Grand potential of free fermions on the dual bow-tie lattice with two types of bond at T = 1

The infinite dual bow-tie lattice has sites A, B and C in each cell (r₁,r₂). With a bare letter meaning cell 0, the bonds of type 1 are the translates of A–B, A–B(1,0) and A–C(0,−1); those of type 2 are the translates of B–C and B–C(−1,0). Spinless fermions hop with the one-particle matrix h, whose elements are −1 on type 1 and −2 on type 2, with site energies 0 on A, B and 2 on C measured from the chemical potential. With Boltzmann's constant 1, bound W = 1/3 − T ln 2 − Ω, where Ω is the grand potential per site.

Bounds are rounded outwards (lower ones down, upper ones up), and the gaps between them come from the printed numbers.

Over h's eigenvalues ε, Ω = ⟨ε⟩/2 − T⟨ln 2cosh(ε/2T)⟩. So W is the mean of g(x) = ln cosh((1/2)√x) over the spectrum of x = h². As a sum of T ln(1 + x/ν²) over Matsubara frequencies ν, g has derivatives of alternating sign. The absolute entries of h map the site weights (3, 5, 6) to (16, 30, 35), at most 6 times as much, so x ≤ 36.

Summing the squares in a row of hᵏ gives the diagonal of h²ᵏ.
At A, h²: 3×1² = 3; h⁴: 4² + 3² + 5×2² + 2×1² = 47; h⁶: 2×16² + 15² + 8² + 4×5² + 6×4² + 5×2² = 1017; h⁸: 84² + 2×52² + 48² + 47² + 2×46² + 4×26² + 2×18² + 2×12² + 2×10² + 4×8² + 2×6² + 2×5² + 5×4² + 4×2² = 25523.
At B, h²: 2×2² + 2×1² = 10; h⁴: 10² + 2×5² + 2×4² + 2×2² + 2×1² = 192; h⁶: 2×40² + 3×16² + 2×10² + 2×8² + 2×5² + 4×4² + 6×2² = 4434; h⁸: 192² + 2×132² + 2×121² + 2×46² + 2×36² + 2×32² + 2×26² + 2×25² + 4×12² + 2×9² + 4×8² + 2×6² + 6×4² + 2×2² = 113638.
At C, h²: 3×2² + 1² = 13; h⁴: 13² + 5×4² + 3×2² + 2×1² = 263; h⁶: 44² + 2×40² + 2×16² + 15² + 2×10² + 8² + 2×5² + 4×4² + 6×2² = 6275; h⁸: 263² + 2×137² + 2×132² + 84² + 2×52² + 48² + 2×36² + 2×32² + 2×20² + 2×18² + 2×16² + 2×12² + 2×10² + 2×9² + 4×8² + 3×4² + 2×2² = 163885.

For k = 0, 1, …, the moments mₖ = ⟨xᵏ⟩ begin 1, 26/3, 502/3, 11726/3, 303046/3, 8313566/3, 236825002/3, 2306947766. The means of (36 − x)xᵏ begin 82/3, 434/3, 6346/3, 119090/3, 2596090/3, 62463374/3.

A Gauss, Radau or Lobatto rule replaces the spectrum by a few weighted nodes with the same moments up to order K, fixing none, one or both ends of x's range as nodes. The others are the roots of a polynomial that is orthogonal under the weight which vanishes at those ends. The rule integrates a Hermite interpolant of g, whose remainder has one sign, so rules with a node at 0 give lower bounds and the others upper bounds.
K = 1: Lobatto gives (41/54) g(0) + (13/54) g(36), so W ≥ 0.555.
   Gauss gives g(26/3), so W ≤ 0.831.
K = 2: Radau gives (415/753) g(0) + (338/753) g(251/13), so W ≥ 0.680.
   Radau gives 0.8901 g(217/41) + (415/3777) g(36) ≈ 0.492 + 0.254, so W ≤ 0.746.
K = 3: Lobatto gives 0.4844 g(0) + 0.4628 g(3173/217) + 0.052765 g(36) ≈ 0 + 0.57406 + 0.12185, so W ≥ 0.695.
   Gauss, from the roots of 415x² − 11063x + 26436, gives 0.7184 g(2.654) + 0.2816 g(24.00) ≈ 0.216 + 0.497, so W ≤ 0.713.
K = 4: Radau, from the roots of 2203x² − 83031x + 609584, gives 0.42425 g(0) + 0.41114 g(9.9891) + 0.16461 g(27.701) ≈ 0 + 0.3818 + 0.3199, so W ≥ 0.7017.
   Radau, from the roots of 6917x² − 146067x + 237778, gives 0.63883 g(1.7775) + 0.32838 g(19.340) + 0.03279 g(36) ≈ 0.13253 + 0.49846 + 0.07572, so W ≤ 0.7068.
K = 5: Lobatto, from the roots of 118889x² − 3864145x + 23878740, gives 0.4015 g(0) + 0.379114 g(8.29820) + 0.201455 g(24.2039) + 0.0179083 g(36) ≈ 0 + 0.303960 + 0.357381 + 0.041356, so W ≥ 0.7026.
   Gauss, from the roots of 193963x³ − 8490011x² + 85115076x − 75138864, gives 0.5431 g(0.9756) + 0.33352 g(13.601) + 0.12333 g(29.195) ≈ 0.0637 + 0.3921 + 0.2483, so W ≤ 0.7041.

Gaps are relative to the last row's midpoint, W ≈ 0.703, and some odd K are skipped.
K | W ≥ | W ≤ | gap/W
6 | 0.70319 | 0.70362 | 0.061%
7 | 0.70330 | 0.70344 | 0.020%
8 | 0.703360 | 0.703404 | 0.0063%
10 | 0.7033794 | 0.7033838 | 0.00063%
12 | 0.70338131 | 0.70338179 | 6.8×10⁻⁵%
These rules and 20 exact moments took 0.1 s. The high-temperature series begins 13/12 − 251/288 + 5863/4320 − 2575891/967680 ≈ −1.093, with growing terms from the second on. At K = 8, knowing only x ≤ 72 gives W ≤ 0.703421, and having no ceiling W ≤ 0.703439, which multiply the gap by 1.4 and 1.8.

The derivatives of ½√x tanh(√x/2T) and of √x alternate too. At K = 12, the first gives the energy −0.7005306 ≤ ⟨H − μN⟩ ≤ −0.7005246 per site, hence for the entropy s = (⟨H − μN⟩ − Ω)/T, 0.3626645 ≤ s ≤ 0.3626711. The second gives −0.847 ≤ Ω ≤ −0.809 at T = 0.